H₂⁺ in a hard spheroid

Let r₁ and r₂ be the distances from z = −1.5 and z = 1.5 on the axis. An electron is kept to r₁ + r₂ < 9, with ψ = 0 on the boundary and H = −½∇² − 1/r₁ − 1/r₂, in atomic units. Enclose E, the lowest level with L_z = 0, in the 3D continuum.

Bounds are rounded outwards (lower ones down, upper ones up), as are the least and greatest ratios before they are added. Gaps come from the printed numbers.

Removing the wall and merging the charges gives E ≥ −2.

With ξ, η = (r₁ ± r₂)/3 and ψ = f(ξ)g(η), 2r₁r₂(H − ε)ψ/ψ = α(ξ) + β(η), where
  αf = (1 − ξ²)f″ − 2ξf′ − (4.5εξ² + 6ξ)f,
  βg = (η² − 1)g″ + 2ηg′ + 4.5εη²g.
For positive f and g that vanish at the wall, min α + min β ≥ 0 proves E ≥ ε, and max α + max β ≤ 0 proves E ≤ ε, since (H − ε)ψ/ψ then has one sign (Barta). Put ξ = 1 + 2t in f and η = 1 − 2t in g, with derivatives in t from now on. When a quotient's numerator and denominator are expanded in t^j(1 − t)^(n − j), it is a weighted mean of the ratios of their coefficients.

At ε = −1.1:
  αf = −(t + t²)f″ − (1 + 2t)f′ − (1.05 − 7.8t − 19.8t²)f, and a finite α needs f″(1) = −(3/2)f′(1),
  f = (1 − t)(34 − 88t + 106t² − 68t³ + 23t⁴ − 3t⁵) = 34 − 122t + 194t² − 174t³ + 91t⁴ − 26t⁵ + 3t⁶,
  α = (86.3 − 52.4t − 132.5t² − 220.2t³ + 998.25t⁴ − 1037.85t⁵ + 432t⁶ − 59.4t⁷)/(34 − 88t + 106t² − 68t³ + 23t⁴ − 3t⁵),
  with ratios 86.3/34 ≈ 2.538, 551.7/150 ≈ 3.678, 1365.4/292 ≈ 4.676, 1351.8/332 ≈ 4.072, 764.95/241 ≈ 3.174, 337/112 ≈ 3.009, 97.45/31 ≈ 3.144, 14.2/4 ≈ 3.550.
  βg = −(t − t²)g″ − (1 − 2t)g′ − (4.95 − 19.8t + 19.8t²)g,
  g = 1 − 3t + 6t² − 7t³ + 6t⁴ − 3t⁵ + t⁶,
  β = (−1.95 + 4.65t − 9.9t² + 32.85t³ − 92.1t⁴ + 146.25t⁵ − 141.15t⁶ + 79.2t⁷ − 19.8t⁸)/(1 − 3t + 6t² − 7t³ + 6t⁴ − 3t⁵ + t⁶),
  with ratios −1.95/1 ≈ −1.950, −10.95/5 ≈ −2.190, −31.95/13 ≈ −2.458, −38.1/22 ≈ −1.732, −50.1/26 ≈ −1.927, −38.1/22 ≈ −1.732, −31.95/13 ≈ −2.458, −10.95/5 ≈ −2.190, −1.95/1 ≈ −1.950.
Since 2.53 − 2.46 > 0, E ≥ −1.1.

At ε = −0.7:
  αf = −(t + t²)f″ − (1 + 2t)f′ − (2.85 − 0.6t − 12.6t²)f,
  f = (1 − t)(17 − 29t + 24t² − 10t³ + 2t⁴) = 17 − 46t + 53t² − 34t³ + 12t⁴ − 2t⁵,
  α = (−2.45 + 18.85t + 42.4t² − 192.5t³ + 230.7t⁴ − 124.8t⁵ + 25.2t⁶)/(17 − 29t + 24t² − 10t³ + 2t⁴),
  with ratios −2.45/17 ≈ −0.144, 4.15/73 ≈ 0.057, 99.9/134 ≈ 0.746, 116.6/136 ≈ 0.857, 59.35/81 ≈ 0.733, 8.25/27 ≈ 0.306, −2.6/4 ≈ −0.650.
  βg = −(t − t²)g″ − (1 − 2t)g′ − (3.15 − 12.6t + 12.6t²)g,
  g = 1 − 2t + 3t² − 2t³ + t⁴,
  β = (−1.15 + 2.9t − 11.25t² + 29.3t³ − 46.15t⁴ + 37.8t⁵ − 12.6t⁶)/(1 − 2t + 3t² − 2t³ + t⁴),
  with ratios −1.15/1 ≈ −1.150, −4/4 ≈ −1.000, −14/8 ≈ −1.750, −9.7/10 ≈ −0.970, −14/8 ≈ −1.750, −4/4 ≈ −1.000, −1.15/1 ≈ −1.150.
Since 0.86 − 0.97 < 0, E ≤ −0.7.

Polynomials fitted to flatten α and β do better, and are checked exactly. Numerical solutions guide the fits and each ε. The ranges are taken at ε ≈ E, and gaps are relative to the free level's binding 1/2 for charge 1. Degrees 2, 3 and 4 gave no enclosure.
degree | range of α | range of β | lower | upper | relative gap | seconds
6 | 0.067 | 8.9e-4 | −0.910 | −0.895 | 0.030 | 0.2
8 | 0.0020 | 1.3e-5 | −0.90143 | −0.90104 | 7.8e-4 | 0.2
11 | 2.7e-5 | 1.2e-7 | −0.9012742 | −0.9012690 | 1.0e-5 | 0.2
15 | 2.0e-8 | 3.6e-12 | −0.9012717468 | −0.9012717429 | 7.8e-9 | 0.2
α and β approach the separation constants 1.621 and −1.621 (uncertified).

Varying the wall's ξ:
wall's ξ | lower | upper
2.4 | −0.85458 | −0.85457
3 | −0.90128 | −0.90127
3.8 | −0.91010 | −0.91009
4.6 | −0.91085 | −0.91083